A particle in a convex pentagon

The vertices are A(0, 0), B(3, 1), C(7, 5), D(2, 7) and E(0, 4). Bound the lowest eigenvalue λ of the continuum −∇² with hard walls.

Bounds are rounded outwards (lower ones down, upper ones up), and mean energies are rounded up. Gaps and errors come from the printed bounds.

Each side has a linear function d that vanishes on it, and a point's distance from it is d/|∇d|.

side | function | length | value at (3, 4) | length/distance
AB | d₁ = 3y − x | √10 | 9 | 10/9
BC | d₂ = y + 2 − x | 4√2 | 3 | 8/3
CD | d₃ = 39 − 2x − 5y | √29 | 13 | 29/13
DE | d₄ = 3x + 8 − 2y | √13 | 9 | 13/9
EA | d₅ = x | 4 | 3 | 4/3

The area is S = 27.5, the perimeter P = 21.810, and the last column adds up to Q = 8.7863. As 19d₂ + d₃ + 7d₄ = 133, the inradius is R ≤ 133/(19√2 + √29 + 7√13) ≤ 2.314. With j = 2.4048255… the first zero of J₀, the classical inequalities for convex regions give:

name | inequality | bound
Hersch | λ ≥ (π/2R)² | 0.4608
Makai | λ ≥ (πP/4S)² | 0.3879
Faber–Krahn | λ ≥ πj²/S | 0.6606
Pólya–Szegő | λ ≤ j²Q/2S | 0.9239
Pólya | λ ≤ (πP/2S)² | 1.552

Next, |∇ψ|² = (1/13)(2∂xψ + 3∂yψ)² + (1/13)(3∂xψ − 2∂yψ)². The longest chords in these directions are (39/19)×(2, 3) (between A and (78/19, 117/19)) and (7/5)×(3, −2) (between D and (31/5, 21/5)). On a chord t×v, the squared derivative along v costs at least π²/t², so λ ≥ π²(361/19773 + 25/637) ≥ 0.5675.

Barta's bound is the infimum of −∇²φ/φ for a positive φ. With φ = d₁^0.1 d₂^0.9 d₃^0.9 d₄^0.3 d₅^0.7 that ratio is

0.9/d₁² + 0.18/d₂² + 2.61/d₃² + 2.73/d₄² + 0.21/d₅² − 0.72/(d₁d₂) + 2.34/(d₁d₃) + 0.54/(d₁d₄) + 0.14/(d₁d₅) + 4.86/(d₂d₃) + 2.7/(d₂d₄) + 1.26/(d₂d₅) − 2.16/(d₃d₄) + 2.52/(d₃d₅) − 1.26/(d₄d₅).

Exact Bernstein coefficients on 12 triangles show it to be at least 0.458. At (2.6, 4.1), where d = (9.7, 3.5, 13.3, 7.6, 2.6), it is 0.4593. This bound is below Faber–Krahn's.

Crouzeix–Raviart elements prove λ₂ ≥ 1.57, so Temple's bound is mean − variance/(1.57 − mean). The trial states are d₁d₂d₃d₄d₅ times a polynomial. The mean energy and variance below belong to the polynomial that is best for Temple, and Rayleigh's upper bound has its own.

degree | terms | mean | variance | Temple | Rayleigh | gap/Rayleigh | time
0 | 1 | 0.8637 | 0.3609 | 0.3527 | 0.8637 | 59% | 6 ms
1 | 3 | 0.80238 | 0.253 | 0.4727 | 0.7983 | 41% | 7 ms
2 | 6 | 0.8868 | 0.1786 | 0.6253 | 0.7883 | 21% | 8 ms
4 | 15 | 1.00766 | 0.1566 | 0.7291 | 0.7767 | 6.1% | 10 ms
6 | 28 | 1.0103 | 0.14757 | 0.7466 | 0.7743 | 3.6% | 20 ms
8 | 45 | 1.0123 | 0.1434 | 0.7551 | 0.77345 | 2.4% | 40 ms

Lehmann–Goerisch with 666 quintic finite-element functions gives 0.7726221 ≤ λ ≤ 0.7726224. Measured from the latter, Temple's error at degree 8 is about 21 times Rayleigh's. At B, with 153.4°, ψ grows as r^1.17, but these polynomials as r².